Temple and Schur bounds for Cu₅ as a square pyramid

All 5 sites are Cu²⁺ (s = 1/2). H = Σ J Sᵢ·Sⱼ over 8 bonds (model values, cm⁻¹):
J = 12 on 2–5
J = 10 on 1–5, 3–5, 4–5
J = −10 on 1–2, 1–4, 2–3
J = −8 on 3–4
Bound E(S), the lowest energy of total spin S, and find the ground state's spin.

Bounds are rounded outwards (lower ones down, upper ones up), and the terms of Schur's sum are rounded up. Errors and differences come from the printed numbers.

With S(…) summing spins, H is H₀ = −10 S(1,3)·S(2,4) + 10 S(1,2,3,4)·S₅ plus V = 2 S₂·S₅ + 2 S₃·S₄. If S(1,3), S(2,4) and S(1,2,3,4) have spins a, b and c, H₀ has Kambe's levels ε = 5 a(a+1) + 5 b(b+1) − 10 c(c+1) + 5 S(S+1) − 3.75. Piece by piece,
  2 S₂·S₅ ≥ −2×(1/2)×(1/2 + 1) = −1.5
  2 S₃·S₄ ≥ −2×(1/2)×(1/2 + 1) = −1.5
So V ≥ −1.5 − 1.5 = −3.

By Weyl, a sector's nth level is at least its nth ε − 3; ρ is this bound for n = 2. Its first Kambe state has ⟨H⟩ = η ≥ E, where each bond of V adds J × projection factors × the dot product of the groups it joins. V's squared elements w to other states follow from 6j symbols, and only nonzero ones are listed. Temple gives E ≥ η − Σw/(ρ − η) if η < ρ. The Schur complement gives E ≥ L if L < ρ and Σ w/(ε − 3 − L) ≤ η − L.

S = 3/2, 4 multiplets: (a, b, c) = (1, 1, 2) at ε = −25, (0, 1, 1) at 5, (1, 0, 1) at 5, (1, 1, 1) at 15.
  η = −25 + 2×(1/4)×(−3/2) + 2×(1/2)×(1/2) = −25.25, and ρ = 2.
  To (1, 0, 1) at 5: w = 2²×5/32 = 0.625
  To (1, 1, 1) at 15: w = 2²×5/64 = 0.3125
  Temple: E ≥ −25.25 − 0.9375/27.25 ≥ −25.2845.
  Schur: L = −25.2813 works, as 0.625/27.2813 + 0.3125/37.2813 ≤ 0.02291 + 0.00839 = 0.0313 ≤ 0.0313.

S = 1/2, 5 multiplets: (a, b, c) = (0, 1, 1) at ε = −10, (1, 0, 1) at −10, (0, 0, 0) at 0, (1, 1, 1) at 0, …
  η = −10 + 2×(1/2)×(−1) + 0 = −11. The lowest ε is degenerate, so Weyl's E ≥ −13 stands.

Diagonalization certifies −25.27820 ≤ E(3/2) ≤ −25.27819. Errors from that upper end, relative to η − E ≈ −25.25 + 25.27819 = 0.02819, with Schur and Ritz keeping the lowest Kambe states exactly:
  Weyl: ≥ −28 (9655%)
  Temple: ≥ −25.2845 (22%)
  1 state: ≥ −25.2813 (11%), ≤ −25.25 (100%)
  3 states: ≥ −25.27876 (2.0%), ≤ −25.2706 (27%)
With the true second level, about 4.66, in place of ρ, Temple's formula would give −25.25 − 0.9375/29.91 ≈ −25.2813, an error of 11%.

For other spins Weyl gives E(5/2) ≥ −3 from (1, 1, 2). So S = 3/2 is lowest, by between −13 + 25.27819 = 12.27819 and −11 + 25.2782 = 14.2782 cm⁻¹.